Temple and Lehmann bounds for a sum of two powers in the d wave

In the continuum in three dimensions, H = −∇² + V(r) (ħ = 1, mass ½), with V(r) = r^(1/3) − 15/r. Bound the lowest level E with ℓ = 2, using N-term polynomials in r times r³ e^(−2.5r) or in r² times r³ e^(−0.9r²) as reduced radial functions. Errors are relative to the kinetic energy.

Bounds are rounded outwards (lower ones down, upper ones up), and Temple's parameter ρ is rounded down. Errors and the gap come from the printed numbers.

Temple's bound, E ≥ ⟨H⟩ − σ²/(ρ − ⟨H⟩) with σ² = ⟨H²⟩ − ⟨H⟩², follows from (H − E)(H − ρ) ≥ 0. It needs a ρ above ⟨H⟩ and no higher than the rest of this sector's spectrum. Interval arithmetic shows V ≥ 1.7091 − 15.9/r. That Coulomb potential, a constant plus −b/r with b = 15.9, adds −b²/(2n + 6)² to that constant for n nodes. It therefore has its second level at 1.7091 − (15.9/8)² ≈ −2.241, so take ρ = −2.3. For reference, node counting gives −5.15455662 < E < −5.15455661, with a kinetic energy near 6.61. The tables give the N-term Ritz upper bound, that state's variance and Temple bound, and Lehmann's lower bound. Brackets give errors from the middle of the node count's interval.

For u = r³ e^(−2.5r), Hu/u = r^(1/3) − 6.25. ⟨r^(1/3)⟩ ≈ 1.100947, so ⟨H⟩ ≈ −5.149053. The square is 39.0625 − 12.5r^(1/3) + r^(2/3), so ⟨H²⟩ ≈ 39.06250 − 13.76184 + 1.23193 ≈ 26.53259 and σ² ≈ 0.01984. Temple subtracts 0.01984/2.849 ≈ 0.006964.
With u normalized and ru added, the matrices of 1, H and H² are S ≈ [[1, 1.4], [1.4, 2.24]], H ≈ [[−5.14905, −7.13528], [−7.13528, −10.3088]] and G ≈ [[26.5326, 36.6821], [36.6821, 52.57]]. From the unrounded entries, Ritz's equation is λ² + 6.6567759λ + 7.7441060 ≈ 0. Lehmann's bound, the best Temple bound in the span, is the root below ρ of det(G − ρH − λ(H − ρS)), here λ² + 1.1893764λ − 20.441061 ≈ 0.
N | Ritz | its σ² | its Temple bound | Lehmann
1 | −5.14905 (0.083%) | 0.01984 | −5.1561 (0.023%) | −5.1561 (0.023%)
2 | −5.154328 (0.0035%) | 0.00330 | −5.15549 (0.014%) | −5.15482 (0.0040%)
3 | −5.154543 (0.00021%) | 0.0002713 | −5.154639 (0.0012%) | −5.154584 (0.00041%)
4 | −5.15455622 (6.0×10⁻⁶%) | 0.0000139 | −5.1545611 (0.000068%) | −5.1545587 (0.000032%)
At N = 4, the Ritz state's innermost 1% of probability carries 77% of σ², and its outermost 1% carries 4%. The node count's ρ = −2.15 would take Lehmann's bound to −5.15455722 (9.2×10⁻⁶%).

For u = r³ e^(−0.9r²), Hu/u = −15/r + 12.6 + r^(1/3) − 3.24r². ⟨1/r⟩ = 0.64√5/√π ≈ 0.8074024, ⟨r^(1/3)⟩ ≈ 1.094614 and ⟨r²⟩ = 35/18 ≈ 1.944444, so ⟨H⟩ ≈ −4.71642. The square is 225/r² − 378/r − 30/r^(2/3) + 158.76 + 25.2r^(1/3) + r^(2/3) + 97.2r − 81.648r² − 6.48r^(7/3) + 10.4976r⁴, so ⟨H²⟩ ≈ 162.00000 − 305.19811 − 25.75084 + 158.76000 + 27.58428 + 1.20866 + 130.79919 − 158.76000 − 14.44891 + 51.03000 ≈ 27.2243 and σ² ≈ 4.980. Temple subtracts 4.980/2.416 ≈ 2.061.
Adding r²u gives S ≈ [[1, 1.94444], [1.94444, 4.86111]], H ≈ [[−4.71642, −9.20529], [−9.20529, −18.172]] and G ≈ [[27.2243, 50.4798], [50.4798, 106.466]]. From the unrounded entries, Ritz's equation is λ² + 4.90696λ + 0.897548 ≈ 0. Lehmann's is λ² + 1.21003λ − 36.3372 ≈ 0.
N | Ritz | its σ² | its Temple bound | Lehmann
1 | −4.71 (6.7%) | 4.98 | −6.78 (25%) | −6.78 (25%)
2 | −4.71 (6.7%) | 4.942 | −6.77 (24%) | −6.67 (23%)
3 | −5.029 (1.9%) | 2.90 | −6.10 (14%) | −5.76 (9.2%)
4 | −5.038 (1.8%) | 2.86 | −6.09 (14%) | −5.75 (9.0%)
6 | −5.107 (0.72%) | 1.94 | −5.80 (9.8%) | −5.49 (5.1%)
8 | −5.130 (0.37%) | 1.40 | −5.63 (7.2%) | −5.38 (3.4%)
At N = 8 (0.2 s), the Ritz state's innermost 1% of probability carries 67% of σ², and its outermost 1% carries 3%.

With ρ = −2.3, the tables give at best −5.1545587 ≤ E ≤ −5.15455622, a gap of 0.000038%.